Three spin-½ fermions in a triple well, in one dimension

Three spin-½ fermions (ħ = m = 1) move in the continuum on the whole line, in the potential v(x) = −6/cosh²(x + 2.5) − 5.5/cosh²(x) − 5.5/cosh²(x − 2.5). They have the Rydberg-dressed repulsion w(r) = 1/[1 + r⁶]. E is the lowest doublet, and E′ the lowest quartet.

Bounds, including those on v and orbital energies, are rounded outwards (lower ones down, upper ones up). Gaps come from the printed numbers.

Cutting the line at ±6 with Neumann conditions can only lower E, and v ≥ −0.022 outside. With one, two or three particles out there, their repulsion dropped and the rest bounded as below, the energy is at least −9.304 − 0.022 = −9.326, −4.768 − 2 × 0.022 = −4.812 or −3 × 0.022 = −0.066. So a lower bound for |x| < 6 holds on the whole line, up to −9.326.

Inside the cuts, orbitals 1 to 4 have energies of at least −4.768, −4.539, −4.283, −2.827. Dropping w gives E ≥ −2 × 4.768 − 4.539 = −14.075.

A preliminary trial state gives E ≤ −13.56. Bazley's inequality w ≥ P[P(w + c)⁻¹P]⁻¹P − c holds for any projection P and shift c > 0. If P keeps the orbital products with energy under the cutoff −13.56 + 3c, all others stay at or above −13.56, and a finite matrix gives the bound. Projected singly, the pairs in the orbitals (1,1,2), even or odd under exchange, would trade means for harmonic means:
pair | number | ⟨w⟩ | 1/⟨1/(w + 0.5)⟩ − 0.5
(1,1) even | 1 | 0.651 | 0.446
(1,2) odd | 1.5 | 0.208 − 0.174 ≈ 0.034 | 0.022
(1,2) even | 0.5 | 0.208 + 0.174 ≈ 0.382 | 0.196
First order is about −14.075 + 0.651 + 1.5 × 0.034 + 0.5 × 0.382 ≈ −13.182. The cutoff −12.06 keeps eleven doublets and gives −13.592. The best trial state's main configurations in the first eight orbitals have these uncertified weights.
orbitals | energy | in that matrix's lowest state | in the best trial state
(1,2,3) | −4.768 − 4.539 − 4.283 = −13.590 | 0.2742 | 0.2832
(1,1,3) | −2 × 4.768 − 4.283 = −13.819 | 0.2472 | 0.2382
(1,2,2) | −4.768 − 2 × 4.539 = −13.846 | 0.2086 | 0.2155
(1,1,2) | −2 × 4.768 − 4.539 = −14.075 | 0.1329 | 0.1164
(2,2,3) | −2 × 4.539 − 4.283 = −13.361 | 0.0743 | 0.0754
(1,3,3) | −4.768 − 2 × 4.283 = −13.334 | 0.0543 | 0.0592
(2,3,3) | −4.539 − 2 × 4.283 = −13.105 | 0.0078 | 0.0082
all others | – | 0.0007 | 0.0039

Rayleigh–Ritz with walls at ±6 gives upper bounds, and gaps are relative to w's effect, 0.506.
c | cutoff | Neumann states | lower | upper | gap | time
0.5 | −12.06 | 11 | −13.592 | −13.560 | 6.3% | 40 ms
1 | −10.56 | 32 | −13.578 | −13.565 | 2.6% | 50 ms
2 | −7.56 | 122 | −13.5705 | −13.5687 | 0.36% | 70 ms
3 | −4.56 | 314 | −13.56977 | −13.56897 | 0.16% | 0.11 s
5 | 1.44 | 988 | −13.56937 | −13.56908 | 0.057% | 0.70 s
With fewer states, Neumann cuts at ±3 give −14.595 inside but only −14.844 outside, and walls there give −12.379. Neumann cuts at ±4 give −13.596 inside and −10.408 outside, and walls there give −13.546. Altogether −13.56937 ≤ E ≤ −13.56908.

The same method encloses the other state.
state | bound without w (inside the cuts) | main orbitals and weight | lower | upper | minus E
lowest quartet | −13.590 | (1,2,3), over 99% | −13.512529 | −13.512461 | [0.056551, 0.056909]

Other repulsions give:
w | E | E′ − E
0.1/[1 + r⁶] | [−13.98565, −13.98562] | [0.40538, 0.40543]
0.25/[1 + r⁶] | [−13.85854, −13.85840] | [0.29028, 0.29044]
0.5/[1 + r⁶] | [−13.68999, −13.68963] | [0.14090, 0.14130]
1.5/[1 + r⁶] | [−13.5138, −13.5123] | [0.03297, 0.03468]